Binary alloy on the lattice of corner-sharing octahedra, with V₁, V₂ and V₃

The infinite lattice of corner-sharing octahedra consists of the integer points (x, y, z) with exactly one odd coordinate, with metric R² = x² + y² + z². Each site has an occupation n = 0 or 1, and H = Σ V nᵢnⱼ, counting each pair once, with couplings labelled by symmetry class. A solute atom has n = 1, and a host atom n = 0.

class | R² | example | pairs per site
1 | 2 | (1,0,0) to (0,1,0) | 4
2 | 4 | (0,1,0) to (2,1,0), ends share 2 class-1 neighbours | 2
3 | 6 | (2,1,0) to (0,0,1) | 8

Bound the least energy per site E₀ at each concentration θ from 0 to 1/2, for (V₁, V₂, V₃) = (5, 1, 3), (5, −2, 2), (−3, −1, 1), (5, 2, −1), (−10, 4, 3) and (12, 13, −6).

With spatial averages θ = ⟨n⟩ and P = ⟨nᵢnⱼ⟩, the energy per site is E = 4V₁P₁ + 2V₂P₂ + 8V₃P₃. An inequality that holds in every state of a small cluster can be averaged over all the cluster's symmetry images. That makes it a linear constraint on these moments in any configuration, periodic or not. Below, a, b, c, … are the values on a cluster's sites, in order, and brackets give the classes of their pairs. Coexisting domains of two structures attain the chord between their points (θ, E). Kanamori's method proves a chord to be E₀ by writing E minus the chord as a sum of nonnegative terms.

For (5, 1, 3), E = 20P₁ + 2P₂ + 24P₃. A search of periodic cells suggests these structures, with moments (θ, P₁, P₂, P₃):
I: the pure host; (0, 0, 0, 0); E = 0
II: solute atoms only at (0,0,1), with periods (2,2,0), (2,0,2), (0,2,2) (6-site cell, space group I4/mmm); (1/6, 0, 0, 0); E = 0
III: solute atoms only where x ≡ 1 mod 2 (3-site cell, space group P4/mmm); (1/3, 0, 1/3, 0); E = 2/3
IV: solute atoms only at (1,0,0), (0,1,0), (1,0,2), with periods (2,2,0), (2,0,2), (0,2,2) (6-site cell, space group Fmmm); (1/2, 1/6, 1/3, 1/6); E = 8

Chord I–II is exact, as E = 20P₁ + 2P₂ + 24P₃ ≥ 0.
On the 6-site cluster a (1,0,0), b (0,1,0), c (2,1,0), d (1,2,0), e (0,0,1), f (2,0,1) [ab, ac, ae, af, bd, be, cd, cf in class 1; ad, bc, ef in 2; bf, ce, de, df in 3], the integer N = a+b+c+d+e+f has ⟨N⟩ = 6θ and ⟨N²⟩ = 6θ + 16P₁ + 6P₂ + 8P₃, so (N−1)(N−2) ≥ 0 gives L₁ = 1 − 6θ + 8P₁ + 3P₂ + 4P₃ ≥ 0.
Chord II–III is exact, as E − (4θ − 2/3) = (2/3)L₁ + (44/3)P₁ + (64/3)P₃ ≥ 0.
On the equilateral triangle a (1,2,0), b (0,0,1), c (2,1,2) [all pairs in class 3], (a+b+c−1)(a+b+c−2) ≥ 0 gives L₂ = 1 − 3θ + 3P₃ ≥ 0.
On (1,0,0), (0,1,0), (0,0,1) [all pairs in class 1], (a+b+c−1)(a+b+c−2) ≥ 0 gives L₃ = 1 − 3θ + 3P₁ ≥ 0.
On the sites of L₁, N = a+b+c+d+e+f has ⟨N⟩ = 6θ and ⟨N²⟩ = 6θ + 16P₁ + 6P₂ + 8P₃, so (N−2)(N−3) ≥ 0 gives L₄ = 3 − 12θ + 8P₁ + 3P₂ + 4P₃ ≥ 0.
Chord III–IV is exact, as E − (44θ − 14) = (64/9)L₂ + (44/9)L₃ + (2/3)L₄ ≥ 0.

The formation energies E − 46θ are −23/3 (II), −44/3 (III) and −15 (IV). A linear program at fixed θ also bounds E₀, starting from the range that the one-site moment leaves each term alone (Fréchet's inequalities). The table gives its bound at the θ of II, III and IV as larger clusters are admitted, and the worst gap there, relative to the 40/9 by which III beats a random arrangement with the same θ, which has E = 46/9.

θ | 1/6 | 1/3 | 1/2 | gap
each term alone (Fréchet) | 0 | 0 | 0 | 180%
plus L on ≤ 3 sites | 0 | 0 | 22/3 | 15%
plus L on ≤ 6 sites | 0 | 2/3 | 8 | 0

For (5, −2, 2), E = 20P₁ − 4P₂ + 16P₃. The candidates are:
I: θ = 0, E = 0
III: θ = 1/3, E = −4/3
V: host atoms only where x ≡ 1 mod 2 (3-site cell, space group P4/mmm); (2/3, 1/3, 2/3, 1/3); E = 28/3

On (0,1,0), (2,1,0) [in class 2], L₅ = ⟨b(1−a)⟩ = θ − P₂ ≥ 0.
Chord I–III is exact, as E + 4θ = 4L₅ + 20P₁ + 16P₃ ≥ 0.
Chord III–V is exact, as E − (32θ − 12) = (16/3)L₂ + (20/3)L₃ + 4L₅ ≥ 0.

For (−3, −1, 1), E = −12P₁ − 2P₂ + 8P₃. The candidates are:
I: θ = 0, E = 0
VI: solute atoms only where z ≡ 0 mod 4 (6-site cell, space group P4/mmm); (1/3, 1/6, 1/6, 0); E = −7/3
VII: host atoms only where z ≡ 0 mod 4 (6-site cell, space group P4/mmm); (2/3, 1/2, 1/2, 1/3); E = −13/3

On (1,0,0), (2,1,0), (0,0,1) [ab, ac in 1; bc in 3], (b+c−a)(b+c−a−1) ≥ 0 gives L₆ = θ − 2P₁ + P₃ ≥ 0.
On (0,1,0), (2,1,0), (0,0,1) [ac in 1; ab in 2; bc in 3], (b+c−a)(b+c−a−1) ≥ 0 gives L₇ = θ − P₁ − P₂ + P₃ ≥ 0.
Chord I–VI is exact, as E + 7θ = 5L₆ + 2L₇ + P₃ ≥ 0.
Chord VI–VII is exact, as E − (−6θ − 1/3) = (1/3)L₂ + 5L₆ + 2L₇ ≥ 0.
At θ = 1/3 the linear program's bound, with Fréchet's inequalities always kept, drops from −7/3 to −4 without L₆ and −8/3 without L₇. No other single L matters there.

For (5, 2, −1), E = 20P₁ + 4P₂ − 8P₃. The candidates are:
I: θ = 0, E = 0
VIII: solute atoms only at (2,1,0), (2,3,0), (0,0,1), (1,2,2), (3,2,2), (0,0,3), with periods (4,0,0), (0,4,0), (0,0,4) (24-site cell, space group Pm-3n); (1/4, 0, 0, 1/8); E = −1
IX: solute atoms only where 2x + z ≡ 0 mod 4 (6-site cell, space group P4₂/mmc); (1/3, 0, 1/6, 1/6); E = −2/3
X: solute atoms only at (0,0,−1), (0,1,0), (0,3,0), (0,0,1), (1,0,2), (1,2,2), with periods (2,2,0), (2,−2,0), (2,0,4) (12-site cell, space group Fmmm); (1/2, 1/6, 1/6, 1/3); E = 4/3

On (2,1,0), (1,2,0), (0,0,1) [ab in 1; ac, bc in 3], (a+b−c)(a+b−c−1) ≥ 0 gives L₈ = θ + P₁ − 2P₃ ≥ 0.
Chord I–VIII is exact, as E + 4θ = 4L₈ + 16P₁ + 4P₂ ≥ 0.
On the square a (1,0,0), b (0,1,0), c (2,1,0), d (1,2,0) [ab, ac, bd, cd in 1; ad, bc in 2], N = a+b+c+d has ⟨N⟩ = 4θ and ⟨N²⟩ = 4θ + 8P₁ + 4P₂, so (N−1)(N−2) ≥ 0 gives L₉ = 1 − 4θ + 4P₁ + 2P₂ ≥ 0.
Chord VIII–IX is exact, as E − (4θ − 2) = 4L₈ + 2L₉ + 8P₁ ≥ 0.
Chord IX–X is exact, as E − (12θ − 14/3) = (8/3)L₃ + 4L₈ + 2L₉ ≥ 0.
The formation energies E − 16θ are −5 (VIII), −6 (IX) and −20/3 (X). At θ = 1/2 the linear program's bound drops from 4/3 to 4/5 without L₃, 0 without L₈ and 10/9 without L₉. No other single L matters there.

For (−10, 4, 3), E = −40P₁ + 8P₂ + 24P₃. The candidates are:
I: θ = 0, E = 0
XI: solute atoms only at (1,0,0), (3,0,0), (0,1,0), (0,3,0), (0,0,1), (0,0,3), with periods (4,0,0), (0,4,0), (0,0,4) (24-site cell, space group Pm-3m); (1/4, 1/8, 0, 0); E = −5
XII: solute atoms only where 2x + 2y + z ≡ 0, 1, 3, 4 mod 8 (12-site cell, space group I4/mmm); (1/2, 1/3, 1/6, 1/6); E = −8

Chord I–XI is exact, as E + 20θ = 20L₆ + 8P₂ + 4P₃ ≥ 0.
On (1,0,0), (0,1,0), (2,1,0) [ab, ac in 1; bc in 2], (b+c−a)(b+c−a−1) ≥ 0 gives L₁₀ = θ − 2P₁ + P₂ ≥ 0.
On the tetrahedron a (2,1,0), b (0,0,1), c (0,2,1), d (2,1,2) [ad, bc in 2; ab, ac, bd, cd in 3], N = a+b+c+d has ⟨N⟩ = 4θ and ⟨N²⟩ = 4θ + 4P₂ + 8P₃, so (N−1)(N−2) ≥ 0 gives L₁₁ = 1 − 4θ + 2P₂ + 4P₃ ≥ 0.
Chord XI–XII is exact, as E − (−12θ − 2) = 16L₆ + 4L₁₀ + 2L₁₁ ≥ 0.
The formation energies E + 8θ are −3 (XI) and −4 (XII). At θ = 1/2 the linear program's bound drops from −8 to −28/3 without L₆ and −9 without L₁₀. No other single L matters there.

For (12, 13, −6), E = 48P₁ + 26P₂ − 48P₃. The candidates are:
I: θ = 0, E = 0
VIII: θ = 1/4, E = −6
X: θ = 1/2, E = −11/3

Chord I–VIII is exact, as E + 24θ = 24L₈ + 24P₁ + 26P₂ ≥ 0.
On (1,2,0), (0,0,1), (2,0,1) [bc in 2; ab, ac in 3], (b+c−a)(b+c−a−1) ≥ 0 gives L₁₂ = θ + P₂ − 2P₃ ≥ 0.
Chord VIII–X is exact, as E − ((28/3)θ − 25/3) = (44/3)L₈ + (25/3)L₉ + (28/3)L₁₂ ≥ 0.
The formation energies E − 26θ are −25/2 (VIII) and −50/3 (X). At θ = 1/2 the linear program's bound drops from −11/3 to −56/15 without L₉ and −6 without L₁₂. No other single L matters there.

The searches whose results were kept took 1 s.